SU(4) electrons at fillings 1/3, 2/3 and 5/2 of the lowest Landau level, in an inversion layer

Electrons with four degenerate flavours on the infinite plane are confined to the lowest Landau level, with ν particles per flux quantum. Lengths are in magnetic lengths ℓ, and energies in e²/ℓ. The Coulomb law is averaged over a frozen Fang–Howard profile of density ∝ z² exp(−z/0.5). The pair potential v(r) has the transform v̂(k) = (2π/k)(8 + 4.5k + 0.75k²)/(8(1 + 0.5k)³). We bound ε, the least interaction energy per particle less the uniform mean field, over all flavour states, in this projected model.

Bounds are rounded outwards: lower ones and their terms down, and upper ones (the trial states' energies) up. Gaps and percentages come from the printed numbers.

The guiding centres Rⱼ have a structure factor s = ⟨|Σⱼ exp(ik·Rⱼ)|²⟩/N ≥ 0, averaged over angles and without the mean density's peak. Write x = k² and [f] = ∫s f exp(−x/2) dx. A particle has on average aₘ = 2ν − 2(−1)ᵐ + [Lₘ] ≥ 0 partners of relative angular momentum m, with Laguerre's Lₘ(x). Swapping a pair's flavours gives −(−1)ᵐ, so the SU(4) generators' structure factor, also nonnegative, has moments [Lₘ]′ = 15/2 − (5/4)aₘ for even m and −15/2 + (3/4)aₘ for odd m. Pairs of holes can't be negative in number either, so aₘ ≥ 20 − 40/ν for odd m and 12 − 24/ν for even m. With U = v̂/(4π), ε = ε₀ + [U]/2, where ε₀ = −½∫U exp(−x/2) dx = −0.38237, rounded down. Since s ≥ 0, any W ≤ U has [W] ≤ [U], and any Y ≥ 0 has [Y] ≥ 0. A certificate is a W whose moment the constraints bound from below. Interval arithmetic proves each inequality for all x > 0.

ν = 1/3.
W = 0.157L₀ + 0.029L₁ = 0.186 − 0.029x ≤ U

x | 0.5 | 1 | 2 | 3 | 4 | 7 | 10 | 15
U | 0.4119 | 0.2454 | 0.1409 | 0.1002 | 0.0781 | 0.0474 | 0.0342 | 0.0234
W | 0.1715 | 0.1570 | 0.1280 | 0.0990 | 0.0700 | −0.0170 | −0.1040 | −0.2490

So [W] = 0.256 − 0.372ν + 0.157a₀ + 0.029a₁, and ε ≥ −0.38237 + 0.06600 = −0.31637.

ν = 2/3.
W = 0.0954L₀ + 0.0082L₁ = 0.1036 − 0.0082x ≤ U

x | 0.5 | 1 | 2 | 4 | 6 | 10 | 15
U | 0.4119 | 0.2454 | 0.1409 | 0.0781 | 0.0545 | 0.0342 | 0.0234
W | 0.0995 | 0.0954 | 0.0872 | 0.0708 | 0.0544 | 0.0216 | −0.0194

So [W] = 0.1744 − 0.2072ν + 0.0954a₀ + 0.0082a₁, and ε ≥ −0.38237 + 0.01813 = −0.36424.

ν = 5/2. No short certificate was found that gains much.

Upper bounds come from Hartree–Fock states with full flavours and one partly filled. Uniform occupation f of a flavour gives its particles fε₀.

State | ν = 1/3 | ν = 2/3 | ν = 5/2
uniform occupation | −0.1274 | −0.2549 | −0.3441
stripes | −0.2596 (period 4.5) | −0.3210 (period 4.5) | −0.3647 (period 4.2)
triangular Wigner crystal | −0.2813 | −0.3318 (of holes) | −0.3664
triangular crystal of 2-particle bubbles | −0.2570 | −0.3197 (of holes) | −0.3655

Optimized lower bounds follow, first from the pair constraints up to a given m, and last with one group of them left out.

Constraints | ν = 1/3 | ν = 2/3 | ν = 5/2 | Time
s ≥ 0 alone | −0.3824 | −0.3824 | −0.3824 | –
m ≤ 1 | −0.3156 | −0.3643 | −0.3824 | 0.04 s
m ≤ 3 | −0.3089 | −0.3643 | −0.3824 | 0.05 s
m ≤ 5 | −0.3089 | −0.3640 | −0.3824 | 0.06 s
m ≤ 7 | −0.3089 | −0.3639 | −0.3824 | 0.07 s
m ≤ 11 | −0.3087 | −0.3639 | −0.3824 | 0.1 s
m ≤ 15 | −0.3087 | −0.3639 | −0.3824 | 0.1 s
m ≤ 19 | −0.3087 | −0.3639 | −0.3824 | 0.2 s
m ≤ 19 without aₘ ≥ 0 | −0.3824 | −0.3824 | −0.3824 | –
m ≤ 19 without the flavour channel | −0.3087 | −0.3639 | −0.3824 | –
m ≤ 19 without hole pairs | – | – | −0.3824 | –

With gaps relative to the best trial energy:
At ν = 1/3, −0.3087 ≤ ε ≤ −0.2813 (9.7%); at maximal polarization, the pair constraints of the one partly filled flavour give ε ≥ −0.3079.
At ν = 2/3, −0.3639 ≤ ε ≤ −0.3318 (9.7%); at maximal polarization, the pair constraints of the one partly filled flavour give ε ≥ −0.3452.
At ν = 5/2, −0.3824 ≤ ε ≤ −0.3664 (4.4%); at maximal polarization, the pair constraints of the one partly filled flavour give ε ≥ −0.3741.

The first amplitudes at the relaxations' optima are uncertified, and 0 means under 0.0005. They're left out for ν = 5/2.

m | 0 | 1 | 2 | 3 | 4 | 5 | 6 | 7
pseudopotential Vₘ | 0.604 | 0.390 | 0.308 | 0.262 | 0.232 | 0.211 | 0.194 | 0.181
ν = 1/3: aₘ with pair constraints | 0 | 0 | 0 | 0 | 0.49 | 5.36 | 0.12 | 0
in the best trial state | 0 | 0.28 | 0 | 1.40 | 0 | 2.08 | 0 | 1.52
ν = 2/3: aₘ with pair constraints | 0 | 0 | 4.56 | 1.26 | 0 | 0 | 0 | 1.56
in the best trial state | 0 | 2.14 | 0 | 2.70 | 0 | 3.04 | 0 | 2.76